Squares of differential operators for a quartic dispersion

(a) On the line, with p = −i d/dx, let H = p⁴ + (1/2)px²p + 2p² + 4x². Enclose E₀, the infimum of ⟨H⟩.
(b) As in (a), with H = p⁴ + 6px²p + 2p² + 4x².

Bounds are rounded outwards (lower ones down, upper ones up). Gaps and percentages come from the rounded numbers as printed.

(a) H is real, so take ψ real. Products are reduced by parts: ∫fψψ′ = −½∫f′ψ², ∫fψ′ψ″ = −½∫f′ψ′² and ∫fψψ″ = ∫(½f″ψ² − fψ′²).

The squares
  ‖ψ″ + (1/2)ψ‖² = ⟨p⁴ − p² + 1/4⟩
  (1/2)‖xψ′‖² = ⟨(1/2)px²p⟩
  3‖ψ′ + (9/8)xψ‖² = ⟨3p² + (243/64)x² − 27/8⟩
  (13/64)‖xψ‖² = ⟨(13/64)x²⟩
add up to ⟨H − 25/8⟩, so E₀ ≥ 25/8 = 3.125.

Mixing xψ′ into the squares does better:
  ‖ψ″ + (11/16)xψ′ + (7/8)ψ‖² = ⟨p⁴ + (121/256)px²p − (39/16)p² + 21/128⟩
  (7/256)‖xψ′ + (6/7)ψ‖² = ⟨(7/256)px²p − 3/896⟩
  (71/16)‖ψ′ + (67/71)xψ‖² = ⟨(71/16)p² + (4489/1136)x² − 67/16⟩
  (55/1136)‖xψ‖² = ⟨(55/1136)x²⟩
These add up to ⟨H − 451/112⟩, so E₀ ≥ 451/112 > 4.026.

The state e^(−x²/2) has ⟨p⁴⟩ = 3/4, ⟨px²p⟩ = 3/4, ⟨p²⟩ = 1/2 and ⟨x²⟩ = 1/2, so E₀ ≤ 3/4 + 3/8 + 1 + 2 = 33/8 = 4.125.

So 4.026 ≤ E₀ ≤ 4.125, a gap of 2.6% of the height above the least value of H's Weyl symbol (3.85). Numerically (uncertified) E₀ ≈ 4.1002. On the same scale the lower bounds 3.125 and 4.026 miss it by 25% and 1.9%, and the upper by 0.64%.

(b) The squares
  ‖ψ″ + (1/2)ψ‖² = ⟨p⁴ − p² + 1/4⟩
  6‖xψ′‖² = ⟨6px²p⟩
  3‖ψ′ + (10/9)xψ‖² = ⟨3p² + (100/27)x² − 10/3⟩
  (8/27)‖xψ‖² = ⟨(8/27)x²⟩
add up to ⟨H − 37/12⟩, so E₀ ≥ 37/12 > 3.08.

Mixing xψ′ into the squares does better:
  ‖ψ″ + (19/8)xψ′ + (13/8)ψ‖² = ⟨p⁴ + (361/64)px²p − (45/8)p² − 39/32⟩
  (23/64)‖xψ′ + (9/23)ψ‖² = ⟨(23/64)px²p − 63/736⟩
  (61/8)‖ψ′ + (44/61)xψ‖² = ⟨(61/8)p² + (242/61)x² − 11/2⟩
  (2/61)‖xψ‖² = ⟨(2/61)x²⟩
These add up to ⟨H − 313/46⟩, so E₀ ≥ 313/46 > 6.80.

The state e^(−x²/2) has ⟨p⁴⟩ = 3/4, ⟨px²p⟩ = 3/4, ⟨p²⟩ = 1/2 and ⟨x²⟩ = 1/2, so E₀ ≤ 3/4 + 9/2 + 1 + 2 = 33/4 = 8.25.

So 6.80 ≤ E₀ ≤ 8.25, a gap of 30% of the height above the least value of H's Weyl symbol (4.81). Numerically (uncertified) E₀ ≈ 7.805. On the same scale the lower bounds 3.08 and 6.80 miss it by 98% and 21%, and the upper by 9.3%.